H₄³⁺ as a puckered square: a lower bound from the local energy of a combination of Slater functions

An electron moves around these fixed nuclei, with positions (x, y, z) in bohr:
  1: charge 1 at (1.17, 0, 0.38)
  2: charge 1 at (0, 1.17, −0.38)
  3: charge 1 at (0, −1.17, −0.38)
  4: charge 1 at (−1.17, 0, 0.38)
E is the ground-state energy. In atomic units, without the constant repulsion between the nuclei, H = −∇²/2 + V, where V is the sum over the nuclei of −(charge)/(distance from the nucleus). Write Δ for ∇².
A variational calculation with many Gaussians gives E ≈ −2.3503 (computed). The task is to prove a lower bound without a basis set.

Terms that are alike share a coefficient, and are written as sums:
  Σ is over all the nuclei
  Σ_K is over the pairs (1, 2), (1, 3), (2, 4) and (3, 4), 1.8 apart
  Σ_L is over the pairs (1, 4) and (2, 3), 2.3 apart
  Σ_T is over the triples (1, 2, 3), (2, 1, 4), (3, 1, 4) and (4, 2, 3)
Inside a sum, a, b and d are the electron's distances from the first, second and third nucleus. So |∇a| = 1 and Δa = 2/a, and c = ∇a·∇b is the cosine of the angle between the directions to the two nuclei. Also r² = x² + y² + z².

For a positive function P, which may have cusps but no kink across a surface, the local energy of φ = P is
  W = Hφ/φ = V − ΔP/(2P).
For any state ψ, integration by parts gives ⟨ψ|H − W|ψ⟩ = ∫|∇ψ − ψ∇φ/φ|²/2 ≥ 0, so E ≥ inf W (Barta's inequality). If P is a linear combination of fixed functions, W ≥ a given bound is one linear constraint on the coefficients for each point, so the best bound comes from linear programs, and needs no integrals. Only a few constraints are active. Adding a multiple of f to P changes W at the rate ((V − W)f − Δf/2)/P. The sum of these rates, weighted by the active constraints' Lagrange multipliers, is the rate at which the best bound starts to change, so it gives the coefficient's sign. The exception is an f that outgrows P far away, as a negative coefficient would then make P negative. Limits are for ε → 0⁺. Where W diverges, the constraint is that its leading coefficient is not negative, and the rates are those of that coefficient. The rates use the printed coefficients. Multipliers and optimized values are only computed. The multipliers add up to 1, apart from those where W diverges, and negligible ones are left out. “Proved” means that P > 0 and W ≥ the bound were verified for all configurations by interval arithmetic on boxes, with 1/r as a coordinate far away, and with each pole bounded through its coefficient. Proved bounds are rounded down, and the gaps and their percentages come from the bounds and E as printed.

Far away, W tends to −k²/2 if P falls off as exp(−kr), so the bound can only approach E if k ≤ √(−2E) ≈ 2.17. Start with equal orbitals on all the nuclei, P = Σ(exp(−1.9a)). At a nucleus, W has a pole with coefficient 1.9/P minus the charge. For one nucleus of each kind:
  nucleus 1: P ≈ 1.075, coefficient 0.767
No pole is negative, and E ≥ −3.52 is proved, which leaves a gap of 1.2 to the computed E. W is lowest at (0, 0, 0), 1.2 from nuclei 1, 2, 3 and 4, which is constraint (1).

Each new term comes from a scan of simple ones, with exponents and constants sized from the variational calculation. Every candidate in turn is added, with all the coefficients roughly optimized, and is set aside if that fails or makes them very large. One of the rest is picked by how close its bound comes to the computed E, with a penalty for a long formula. The other candidates shown are sampled afterwards, favouring those that gain, but leaving out any that beat it or nearly tie. Pairs of the candidates shown are tried too, though some may be skipped. A pair is kept only if it looks clearly better than those tried that include the term picked and have no tiny coefficient. These tries are reported only when they are adopted.

Round 1. About 50 candidates are tried for a term βf, including these:
  f = Σ_L((a − b)² exp(−0.95a − 0.95b)), Δf = Σ_L((4(a − b)/a − 1.9(a − b)²/a − 4(a − b)/b − 1.9(a − b)²/b + 4(1 − c) + 1.805(1 + c)(a − b)²) exp(−0.95a − 0.95b)).
  f = Σ_T(exp(−0.64a − 0.64b − 0.64d)).
  f = Σ_L(ab exp(−1.5a − 1.5b)), Δf = Σ_L((2a/b + 2b/a − 6a − 6b + 2c + 4.5ab − 3ac − 3bc + 4.5abc) exp(−1.5a − 1.5b)).
  f = exp(−1.9√(3 + r²)), Δf = (3.61r²/(3 + r²) + 1.9r²/((3 + r²)√(3 + r²)) − 5.7/√(3 + r²)) exp(−1.9√(3 + r²)).
With all the coefficients optimized again:
  f | rate at (1) | best β | bound
  Σ_L((a − b)² exp(−0.95a − 0.95b)) | −1.8 | −0.68 | −2.96
  Σ_T(exp(−0.64a − 0.64b − 0.64d)) | 1.6 | 4.8 | −2.47
  Σ_L(ab exp(−1.5a − 1.5b)) | 0.38 | 5.0 | −2.74
  exp(−1.9√(3 + r²)) | 0.18 | 17 | −2.66
Keep Σ_T(exp(−0.64a − 0.64b − 0.64d)), so that P = Σ(exp(−1.9a)) + β Σ_T(exp(−0.64a − 0.64b − 0.64d)).
With β = 5, E ≥ −2.472 is proved, which leaves a gap of 0.12.
At the optimum, the active constraint is:
  (1) (0.9, 1.4, −0.2), 0.95 from nucleus 2: multiplier 1

Round 2. About 50 candidates are tried for a term γf, including these:
  f = Σ(a exp(−1.9a)), Δf = Σ((2/a − 7.6 + 3.61a) exp(−1.9a)). It outgrows P far away, so γ ≥ 0.
  f = Σ_K((a + b)² exp(−0.95a − 0.95b)), Δf = Σ_K((4(a + b)/a − 1.9(a + b)²/a + 4(a + b)/b − 1.9(a + b)²/b + 4(1 + c) − 7.6(1 + c)(a + b) + 1.805(1 + c)(a + b)²) exp(−0.95a − 0.95b)). It outgrows P far away, so γ ≥ 0.
  f = Σ(exp(−1.9a)/(3 + a)), Δf = Σ((−3.8/(a(3 + a)) + 3.61/(3 + a) − 2/(a(3 + a)²) + 3.8/(3 + a)² + 2/(3 + a)³) exp(−1.9a)).
  f = Σ_L(exp(−0.95a − 0.95b)/(a + b)), Δf = Σ_L((−1.9/(a(a + b)) − 1.9/(b(a + b)) + 1.805(1 + c)/(a + b) − 2/(a(a + b)²) − 2/(b(a + b)²) + 3.8(1 + c)/(a + b)² + 4(1 + c)/(a + b)³) exp(−0.95a − 0.95b)).
  f = Σ(exp(−3a)), Δf = Σ((9 − 6/a) exp(−3a)).
With all the coefficients optimized again:
  f | rate at (1) | best γ | bound
  Σ(a exp(−1.9a)) | 0.23 | 0.34 | −2.415
  Σ_K((a + b)² exp(−0.95a − 0.95b)) | 0.87 | 0.034 | −2.458
  Σ(exp(−1.9a)/(3 + a)) | −0.022 | −1.5 | −2.434
  Σ_L(exp(−0.95a − 0.95b)/(a + b)) | −0.013 | −2.2 | −2.440
  Σ(exp(−3a)) | −0.14 | −0.17 | −2.445
Keep Σ(a exp(−1.9a)), so that P = Σ(exp(−1.9a)) + β Σ_T(exp(−0.64a − 0.64b − 0.64d)) + γ Σ(a exp(−1.9a)).
With γ = 0.34 and β = 4, E ≥ −2.417 is proved, which leaves a gap of 0.067.

Round 3. So far k = 1.9. Try other values in P = Σ(exp(−ka)) + β Σ_T(exp(−ka/3 − kb/3 − kd/3)) + γ Σ(a exp(−ka)), with k/3 rounded up to two digits, optimizing the coefficients for each:
  k = 1.5: −2.642
  k = 1.7: −2.459
  k = 1.8: −2.429
  k = 1.9: −2.415
  k = 2: −2.438
  k = 2.1: −2.500
So k stays at 1.9.

Round 4. About 45 candidates are tried for a term δf, including these:
  f = Σ_K((a − b) exp(−1.9a) + (b − a) exp(−1.9b)), Δf = Σ_K((2/a − 3.8(a − b)/a − 2/b + 3.8(c − 1) + 3.61(a − b)) exp(−1.9a) + (−2/a + 2/b − 3.8(b − a)/b + 3.8(c − 1) + 3.61(b − a)) exp(−1.9b)).
  f = Σ_L(exp(−0.95a − 0.95b)/(a + b)).
  f = Σ_K((a − b)² exp(−0.95a − 0.95b)), Δf = Σ_K((4(a − b)/a − 1.9(a − b)²/a − 4(a − b)/b − 1.9(a − b)²/b + 4(1 − c) + 1.805(1 + c)(a − b)²) exp(−0.95a − 0.95b)).
  f = Σ_K(b² exp(−1.9a) + a² exp(−1.9b)), Δf = Σ_K((6 − 3.8b²/a + 3.61b² − 7.6bc) exp(−1.9a) + (6 − 3.8a²/b + 3.61a² − 7.6ac) exp(−1.9b)). It outgrows P far away, so δ ≥ 0.
  f = exp(−3√(3 + r²)), Δf = (9r²/(3 + r²) + 3r²/((3 + r²)√(3 + r²)) − 9/√(3 + r²)) exp(−3√(3 + r²)).
  f = Σ_K(exp(−1.9a − 0.95b) + exp(−0.95a − 1.9b)), Δf = Σ_K((−3.8/a − 1.9/b + 0.9025(5 + 4c)) exp(−1.9a − 0.95b) + (−1.9/a − 3.8/b + 0.9025(5 + 4c)) exp(−0.95a − 1.9b)).
  f = Σ_K(exp(−0.95a − 0.95b)), Δf = Σ_K((−1.9/a − 1.9/b + 1.805(1 + c)) exp(−0.95a − 0.95b)).
With all the coefficients optimized again:
  f | best δ | bound
  Σ_K((a − b) exp(−1.9a) + (b − a) exp(−1.9b)) | 0.072 | −2.402
  Σ_L(exp(−0.95a − 0.95b)/(a + b)) | −0.82 | −2.407
  Σ_K((a − b)² exp(−0.95a − 0.95b)) | −0.068 | −2.405
  Σ_K(b² exp(−1.9a) + a² exp(−1.9b)) | no gain (meaning under about 1% of what is left to gain)
  exp(−3√(3 + r²)) | −42 | −2.392
  Σ_K(exp(−1.9a − 0.95b) + exp(−0.95a − 1.9b)) | 0.35 | −2.402
  Σ_K(exp(−0.95a − 0.95b)) | 0.33 | −2.394
Keep exp(−3√(3 + r²)), so that P = Σ(exp(−1.9a)) + β Σ_T(exp(−0.64a − 0.64b − 0.64d)) + γ Σ(a exp(−1.9a)) + δ exp(−3√(3 + r²)).
With δ = −42, γ = 0.33 and β = 4.8, E ≥ −2.393 is proved, which leaves a gap of 0.043.

So far, P = Σ(exp(−1.9a)) + 4.8 Σ_T(exp(−0.64a − 0.64b − 0.64d)) + 0.33 Σ(a exp(−1.9a)) − 42 exp(−3√(3 + r²))
gives E ≥ −2.393. The gap is 1.8% of the binding energy, −E.

The search went further. Those steps are left out, as each gained little or was not proved, but they did lead to a better bound. The best one proved is E ≥ −2.389, which leaves a gap of 0.039, and comes from
  P = Σ(exp(−1.9a)) + 4.38 Σ_T(exp(−0.64a − 0.64b − 0.64d)) + 0.34 Σ(a exp(−1.9a)) − 27 exp(−3√(3 + r²)) + 0.2 Σ_K(exp(−0.95a − 0.95b)).